Four spins coupled to three boson modes

X and Z are Pauli matrices, a string is a product of them, and a₁, a₂ and a₃ annihilate bosons. Enclose the lowest eigenvalue E₀ of
  (a) H = −2Z₂Z₃ + Z₃Z₄ − 4X₁ − 2X₂ − 4X₃ − 4X₄ + 2a₁†a₁ + (a₁ + a₁†)(Z₁ + Z₂ + 2Z₃ + Z₄) + a₂†a₂ + (a₂ + a₂†)(Z₁ + Z₂ + Z₄) + 2a₃†a₃ + (a₃ + a₃†)(2Z₃ + Z₄)
  (b) H = −Z₂Z₃ + Z₃Z₄ − X₁ − 3X₂ − 3X₃ − 3X₄ + 4a₁†a₁ + (a₁ + a₁†)(Z₁ + Z₂ + Z₃ + Z₄) + 2a₂†a₂ + (a₂ + a₂†)(Z₁ + Z₂ + 2Z₄) + 2a₃†a₃ + (a₃ + a₃†)(−Z₃ − Z₄)
  (c) H = −2Z₂Z₃ + Z₃Z₄ − X₁ − 2X₂ − X₃ − 2X₄ + a₁†a₁ + (a₁ + a₁†)(Z₁ + Z₂ + 2Z₃ + 2Z₄) + a₂†a₂ + (a₂ + a₂†)(Z₁ + 2Z₂ − Z₄) + 4a₃†a₃ + (a₃ + a₃†)(Z₃ + Z₄)

Bounds are rounded outwards (lower ones down, upper ones up). Percentages come from the rounded numbers as printed.

(a) A mode of frequency ω that couples to a spin operator Q has ωa†a + (a + a†)Q = ω(a + Q/ω)†(a + Q/ω) − Q²/ω. The first term is nonnegative, and is dropped. Here Q²/ω is
  (Z₁ + Z₂ + 2Z₃ + Z₄)²/2 = 7/2 + Z₁Z₂ + 2Z₁Z₃ + Z₁Z₄ + 2Z₂Z₃ + Z₂Z₄ + 2Z₃Z₄, for a₁
  (Z₁ + Z₂ + Z₄)²/1 = 3 + 2Z₁Z₂ + 2Z₁Z₄ + 2Z₂Z₄, for a₂
  (2Z₃ + Z₄)²/2 = 5/2 + 2Z₃Z₄, for a₃
so H ≥ −9 + K, with K = −4Z₂Z₃ − 3Z₃Z₄ − 4X₁ − 2X₂ − 4X₃ − 4X₄ − 3Z₁Z₂ − 2Z₁Z₃ − 3Z₁Z₄ − 3Z₂Z₄. On any set of mutually anticommuting strings P, Σ⟨P⟩² ≤ 1, because the operator Σ⟨P⟩P has the mean Σ⟨P⟩² and squares to that same number. These inequalities can be added with weights. The weighted sets
  3 × {X₁, Z₁Z₂}
  2 × {X₁, Z₁Z₃}
  2 × {Z₂Z₃, X₂}
  2 × {Z₂Z₃, X₃}
  3 × {X₄, Z₁Z₄}
  1 × {X₂, Z₂Z₄}
  2 × {X₄, Z₂Z₄}
  3 × {Z₃Z₄, X₃}
add up to 4⟨Z₂Z₃⟩² + 3⟨Z₃Z₄⟩² + 5⟨X₁⟩² + 3⟨X₂⟩² + 5⟨X₃⟩² + 5⟨X₄⟩² + 3⟨Z₁Z₂⟩² + 2⟨Z₁Z₃⟩² + 3⟨Z₁Z₄⟩² + 3⟨Z₂Z₄⟩² ≤ 18. By Cauchy–Schwarz, with each squared coupling divided by its coefficient in that sum,
  ⟨K⟩² ≤ 18·(16/4 + 9/3 + 16/5 + 4/3 + 16/5 + 16/5 + 9/3 + 4/2 + 9/3 + 9/3) = 2604/5,
so E₀ ≥ −31.8211.

For an upper bound, give the spins (⟨Z⟩, ⟨X⟩) = (0.96, 0.28), (0.96, 0.28), (0.96, 0.28), (0.96, 0.28), so that ⟨Q⟩ is 4.8 for a₁, 2.88 for a₂ and 2.88 for a₃. A coherent state with a = −⟨Q⟩/ω adds −⟨Q⟩²/ω, and ⟨H⟩ = −2·0.96·0.96 + 0.96·0.96 − 4·0.28 − 2·0.28 − 4·0.28 − 4·0.28 − 0.5·23.04 − 8.2944 − 0.5·8.2944 = −28.8032.

Hence −31.8211 ≤ E₀ ≤ −28.8032, a gap of 10% of the trial energy's depth below the mean over all spin states with no bosons (at 0).

(b) Here Q²/ω is
  (Z₁ + Z₂ + Z₃ + Z₄)²/4 = 1 + (1/2)Z₁Z₂ + (1/2)Z₁Z₃ + (1/2)Z₁Z₄ + (1/2)Z₂Z₃ + (1/2)Z₂Z₄ + (1/2)Z₃Z₄, for a₁
  (Z₁ + Z₂ + 2Z₄)²/2 = 3 + Z₁Z₂ + 2Z₁Z₄ + 2Z₂Z₄, for a₂
  (−Z₃ − Z₄)²/2 = 1 + Z₃Z₄, for a₃
so H ≥ −5 + K, with K = −(3/2)Z₂Z₃ − (1/2)Z₃Z₄ − X₁ − 3X₂ − 3X₃ − 3X₄ − (3/2)Z₁Z₂ − (1/2)Z₁Z₃ − (5/2)Z₁Z₄ − (5/2)Z₂Z₄. The weighted sets
  2 × {X₁, Z₁Z₂}
  1 × {X₂, Z₁Z₂}
  1 × {X₃, Z₁Z₃}
  3 × {Z₂Z₃, X₃}
  5 × {X₄, Z₁Z₄}
  4 × {X₂, Z₂Z₄}
  1 × {X₄, Z₂Z₄}
  1 × {Z₃Z₄, X₃}
add up to 3⟨Z₂Z₃⟩² + ⟨Z₃Z₄⟩² + 2⟨X₁⟩² + 5⟨X₂⟩² + 5⟨X₃⟩² + 6⟨X₄⟩² + 3⟨Z₁Z₂⟩² + ⟨Z₁Z₃⟩² + 5⟨Z₁Z₄⟩² + 5⟨Z₂Z₄⟩² ≤ 18. By Cauchy–Schwarz,
  ⟨K⟩² ≤ 18·((9/4)/3 + (1/4)/1 + 1/2 + 9/5 + 9/5 + 9/6 + (9/4)/3 + (1/4)/1 + (25/4)/5 + (25/4)/5) = 909/5,
so E₀ ≥ −18.4834.

For an upper bound, give the spins (⟨Z⟩, ⟨X⟩) = (−0.96, 0.28), (−0.96, 0.28), (−0.8, 0.6), (−0.96, 0.28), so that ⟨Q⟩ is −3.68 for a₁, −3.84 for a₂ and 1.76 for a₃. Then ⟨H⟩ = −(−0.96)·(−0.8) + (−0.8)·(−0.96) − 0.28 − 3·0.28 − 3·0.6 − 3·0.28 − 0.25·13.5424 − 0.5·14.7456 − 0.5·3.0976 = −16.0672.

Hence −18.4834 ≤ E₀ ≤ −16.0672, a gap of 15% of the trial energy's depth below the mean over all spin states with no bosons (at 0).

(c) Here Q²/ω is
  (Z₁ + Z₂ + 2Z₃ + 2Z₄)²/1 = 10 + 2Z₁Z₂ + 4Z₁Z₃ + 4Z₁Z₄ + 4Z₂Z₃ + 4Z₂Z₄ + 8Z₃Z₄, for a₁
  (Z₁ + 2Z₂ − Z₄)²/1 = 6 + 4Z₁Z₂ − 2Z₁Z₄ − 4Z₂Z₄, for a₂
  (Z₃ + Z₄)²/4 = 1/2 + (1/2)Z₃Z₄, for a₃
so H ≥ −33/2 + K, with K = −6Z₂Z₃ − (15/2)Z₃Z₄ − X₁ − 2X₂ − X₃ − 2X₄ − 6Z₁Z₂ − 4Z₁Z₃ − 2Z₁Z₄. The weighted sets
  3 × {X₁, Z₁Z₂}
  3 × {X₂, Z₁Z₂}
  1 × {X₁, Z₁Z₃}
  3 × {X₃, Z₁Z₃}
  6 × {Z₂Z₃, X₂}
  2 × {X₄, Z₁Z₄}
  1 × {Z₃Z₄, X₃}
  6 × {Z₃Z₄, X₄}
add up to 6⟨Z₂Z₃⟩² + 7⟨Z₃Z₄⟩² + 4⟨X₁⟩² + 9⟨X₂⟩² + 4⟨X₃⟩² + 8⟨X₄⟩² + 6⟨Z₁Z₂⟩² + 4⟨Z₁Z₃⟩² + 2⟨Z₁Z₄⟩² ≤ 25. By Cauchy–Schwarz,
  ⟨K⟩² ≤ 25·(36/6 + (225/4)/7 + 1/4 + 4/9 + 1/4 + 4/8 + 36/6 + 16/4 + 4/2) = 173125/252,
so E₀ ≥ −42.7108.

For an upper bound, give the spins (⟨Z⟩, ⟨X⟩) = (1, 0), (1, 0), (1, 0), (1, 0), so that ⟨Q⟩ is 6 for a₁, 2 for a₂ and 2 for a₃. Then ⟨H⟩ = −2 + 1 − 36 − 4 − 0.25·4 = −42.

Hence −42.7108 ≤ E₀ ≤ −42, a gap of 1.7% of the trial energy's depth below the mean over all spin states with no bosons (at 0).